The best order of 6 unequal ions in a linear harmonic trap

6 classical particles move on the x axis: 5 of kind A (charge q = 1, trap energy 0.5x²) and 1 of kind B (charge q = 1, trap energy x²). A pair at distance r adds qq′/r. Find the order in the ground state, and enclose its energy E₀.

Bounds, including the cost of other orders, are rounded outwards (lower ones down, upper ones up), and the closest rival's energy down and its slack up. Percentages come from the printed bounds.

Clusters first. Write each trap energy as kx²/2. The k total 7, so Lagrange's identity bounds the trap energy below by Σ_pairs kk′r²/14, and each pair can be minimized alone.
pair | number | energy | best r | minimum
AA | 10 | (1/14)r² + 1/r | 1.913 | 0.7841
AB | 5 | (1/7)r² + 1/r | 1.518 | 0.9880
So E₀ ≥ 12.78. The sum of a triple's three such pair energies has the minimum (certified as below) AAA 2.625 (×10), ABA 2.889 (×10). Each pair lies in 4 triples, and dividing the total by 4 gives E₀ ≥ 13.78. The 15 clusters of 4, divided by 6, give 14.97. The 6 clusters of 5, divided by 4, give 15.71.

In a fixed order each pair energy is convex in x′ − x, so it lies above its tangent at trial positions, a constant force qq′/r². The particles then decouple. With G the net force on one from the others, minimizing kx²/2 − Gx gives E ≥ E_trial − Σ (kx − G)²/(2k) for that whole order. Take AAABAA at −2.05, −1.18, −0.42, 0.3, 1.08, 1.97. For each later particle, a row gives the distance, the pair energy and the force on that particle.
A₁ | 0.87, 1.14943, 1.321 | 1.63, 0.6135, 0.376 | 2.35, 0.42553, 0.181 | 3.13, 0.31949, 0.102 | 4.02, 0.24876, 0.062
A₂ | 0.76, 1.31579, 1.731 | 1.48, 0.67568, 0.457 | 2.26, 0.44248, 0.196 | 3.15, 0.31746, 0.101
A₃ | 0.72, 1.38889, 1.929 | 1.5, 0.66667, 0.444 | 2.39, 0.41841, 0.175
B₄ | 0.78, 1.28205, 1.644 | 1.67, 0.5988, 0.359
A₅ | 0.89, 1.1236, 1.262
particle | G | kx | slack
A₁ | −2.042 | −2.05 | 3.2×10⁻⁵
A₂ | −1.164 | −1.18 | 0.00013
A₃ | −0.441 | −0.42 | 0.00022
B₄ | 0.564 | 0.6 | 0.00032
A₅ | 1.124 | 1.08 | 0.00097
A₆ | 1.959 | 1.97 | 6.1×10⁻⁵
The rows' pair energies sum to 2.75671 + 2.75141 + 2.47397 + 1.88085 + 1.1236, and the trap adds 5.49930. The minimum for AAABAA is therefore in [16.4841, 16.4859].

trial for AAABAA | lower | upper | gap/E₀
equal spacing 0.8 from −2, matched to the equilibrium | 16.05 | 16.56 | 3.1%
equilibrium rounded to 0.1 | 16.28 | 16.51 | 1.4%
equilibrium rounded to 0.01 | 16.4841 | 16.4859 | 0.011%
equilibrium rounded to 0.001 | 16.485632 | 16.485658 | 0.00016%
Measured from the final upper bound, the cluster bounds leave 22%, 16%, 9.2% and 4.7%.

The closest rival, AAAABA, taken at −2.1, −1.25, −0.5, 0.21, 0.9, 1.84, has the unbalanced forces −0.038, 0.066, −0.008, −0.047, 0.006, 0.02, so it can't go below its energy less its slack, 16.941 − 0.005 = 16.936. Certifying all 3 orders (up to reflection) at their equilibria, in interval arithmetic, took under 0.01 s.
rank | order | spacings | E, at least
1 | AAABAA | 0.87, 0.76, 0.72, 0.79, 0.89 | 16.485654
2 | AAAABA | 0.86, 0.74, 0.71, 0.69, 0.94 | 16.940
3 | AAAAAB | 0.85, 0.74, 0.70, 0.69, 0.69 | 17.94
The first equilibrium's energy is at most 16.485655. So 16.485654 ≤ E₀ ≤ 16.485655, and the ground state is AAABAA. Any inequivalent order costs at least 0.45 more, about 2.7% of E₀.